Onsager's lower bound for Bi¹⁷⁺

The bismuth ion Bi¹⁷⁺ has 66 electrons and a fixed nucleus, with H = Σᵢ(−½∇ᵢ² − 83/rᵢ) + W (continuum, nonrelativistic, atomic units), where W sums 1/rᵢⱼ over 2145 pairs. Bound its lowest energy E by replacing W with a one-electron potential.

Bounds are rounded outwards (lower ones down, upper ones up). Gaps and percentages come from the printed numbers.

The Hartree–Fock determinant [Kr] 4d¹⁰ 4f¹⁴ 5s² 5p⁴ ³P gives E ≤ −19997. Its repulsion, 6697, is a spherical Hartree energy of 7050 less X = 353 for exchange and self-interaction. Dropping W leaves hydrogenic shells with 2, 8, 18, 32 and 6 electrons, so E ≥ −83²(2/2 + 8/8 + 18/18 + 32/32 + 6/50) ≥ −28383.

Smear each electron into a unit cloud ∝ exp(−|x − xᵢ|²/s²). By Newton's theorem two clouds repel by at most 1/rᵢⱼ, and the 66 clouds minus any screening charge σ have positive Coulomb energy, a square that we drop. If σ is a sum of Gaussians with charges q and radii a,

W ≥ Σᵢu(rᵢ) − D,  u(r) = Σq erf(r/√(a² + s²))/r − 1/(√(2π)s),  D = ΣΣqq′/√(π(a² + a′²)).

The electrons are now independent, so E is at least the sum of the 66 lowest levels of −½∇² − 83/r + u, less D. One Gaussian, with q = 54.6, a = 0.2 and s = 0.055, makes u = 54.6 erf(r/√0.043025)/r − 1/(0.055√(2π)) and D = 54.6²/(0.2√(2π)) ≤ 5946.56. Sturm counts bound the levels from below, per electron: 1s² −3155.74, 2s² −584.68, 2p⁶ −580.99, 3s² −150.80, 3p⁶ −144.80, 3d¹⁰ −131.67, 4s² −57.87, 4p⁶ −54.28, 4d¹⁰ −46.71, 4f¹⁴ −34.65, 5s² −34.50, 5p⁴ −32.95, so E ≥ −15048.30 − 5946.56 ≥ −20995.

Mean radii run from 0.018 to 0.89, so let each electron take, at each r, the allowed s that makes u largest. Each row refits the parameters (the first four rows start from the later ones), and its gap is measured from −19997.

Gaussians in σ | total charge | allowed widths | E ≥ | gap | gap/X | seconds
1 | 54.6 | 0.055 | −20995 | 998 | 2.83 | 1
4 | 66 | 0.045 | −20659 | 662 | 1.88 | 0.7
5 | 66 | 0.027, 0.086 | −20445 | 448 | 1.27 | 0.8
5 | 65.91 | 0.021, 0.048, 0.11 | −20391 | 394 | 1.12 | 1
1 | 52.7 | all | −20809 | 812 | 2.30 | 0.4
2 | 63.1 | all | −20379 | 382 | 1.08 | 0.6
3 | 64.4 | all | −20343 | 346 | 0.980 | 2
4 | 65.1 | all | −20339 | 342 | 0.969 | 3
5 | 66 | all | −20337 | 340 | 0.963 | 3

Of the first row's gap, more Gaussians alone remove 34%, free widths alone 19%, and both 66%.

With the single width 0.045, (q, a) = (6.1, 0.056), (15.7, 0.12), (31.2, 0.32), (13, 0.62) gives D ≤ 6665.66 and, per electron, the lower bounds 1s² −3090.69, 2s² −545.62, 2p⁶ −535.39, 3s² −143.72, 3p⁶ −135.99, 3d¹⁰ −118.51, 4s² −47.41, 4p⁶ −43.73, 4d¹⁰ −36.21, 4f¹⁴ −25.73, 5s² −24.23, 5p⁴ −22.83, so E ≥ −13992.74 − 6665.66 ≥ −20659.

The last row's (q, a) = (1.5, 0.017), (5.5, 0.047), (14.5, 0.12), (31.6, 0.31), (12.9, 0.65) gives D ≤ 6950.32 (the unrounded sum of self-energies near 52.8, 257, 699, 1285, 102 and cross terms near 186, 202, 172, 33.6, 698, 625, 123, 1555, 319, 639). At a few radii, with one term for each Gaussian and the smeared electron's self-energy last, adding the terms as rounded:

r | best s | u(r) | screened charge 83 − ru
0.01 | 0.012 | 75 + 126 + 135 + 115 + 22 − 33 = 440 | 78.6
0.03 | 0.018 | 46 + 110 + 132 + 114 + 22 − 22 = 402 | 70.9
0.1 | 0.038 | 15.0 + 53.9 + 107.1 + 110.4 + 22.2 − 10.5 = 298.1 | 53.2
0.3 | 0.088 | 5.0 + 18.3 + 48.1 + 85.5 + 20.7 − 4.5 = 173.1 | 31.1
1 | 0.35 | 1.50 + 5.50 + 14.50 + 31.52 + 12.19 − 1.14 = 64.07 | 18.9

Its lowest levels, beside those of the bare nucleus:

subshell | electrons | −83²/2n² | level ≥ | running sum
1s | 2 | −3445 | −3019.03 | −6038.06
2s | 2 | −861 | −526.80 | −7091.66
2p | 6 | −861 | −509.79 | −10150.40
3s | 2 | −383 | −138.54 | −10427.48
3p | 6 | −383 | −130.11 | −11208.14
3d | 10 | −383 | −113.98 | −12347.94
4s | 2 | −215 | −42.68 | −12433.30
4p | 6 | −215 | −38.85 | −12666.40
4d | 10 | −215 | −31.64 | −12982.80
4f | 14 | −215 | −21.70 | −13286.60
5s | 2 | −138 | −17.65 | −13321.90
5p | 4 | −138 | −16.13 | −13386.42

So E ≥ −13386.42 − 6950.32 ≥ −20337, and the gap of 340 is 1.7% of the upper bound's size and 5.1% of the repulsion. Deleting each Gaussian in turn, without refitting, costs 53, 333, 988, 1562 and 110.

Evaluating each step in the determinant splits the gap (uncertified):

source | first row | last row
smearing | 416 | 148
square: clouds about their spherical mean | 256 | 188
square: that mean minus σ | 264 | 1
the rest: orbital relaxation, mesh and rounding | 62 | 3

The hole energy, u minus the potential of σ, stands in for exchange. Per electron:

orbital | ⟨r⟩ | s there | exchange | hole energy | ratio
1s | 0.018 | 0.014 | −29.1 | −44.2 | 1.5
2s | 0.077 | 0.032 | −12.1 | −20.9 | 1.7
2p | 0.065 | 0.028 | −12.0 | −23.3 | 1.9
3s | 0.19 | 0.061 | −6.13 | −11.1 | 1.8
3p | 0.18 | 0.058 | −5.99 | −11.7 | 2.0
3d | 0.16 | 0.053 | −5.82 | −12.3 | 2.1
4s | 0.42 | 0.12 | −3.26 | −5.86 | 1.8
4p | 0.42 | 0.12 | −3.10 | −5.90 | 1.9
4d | 0.42 | 0.12 | −2.81 | −5.81 | 2.1
4f | 0.42 | 0.12 | −2.38 | −5.56 | 2.3
5s | 0.85 | 0.28 | −1.09 | −2.57 | 2.4
5p | 0.89 | 0.30 | −1.00 | −2.47 | 2.5

Summed over the determinant's electrons, hole energies overshoot exchange by 30, 85, 109, 97 and 8.8 in shells n = 1, 2, 3, 4 and 5. The gap is 22 times the 5p orbital's binding energy, 15.4, far too coarse for ionization energies.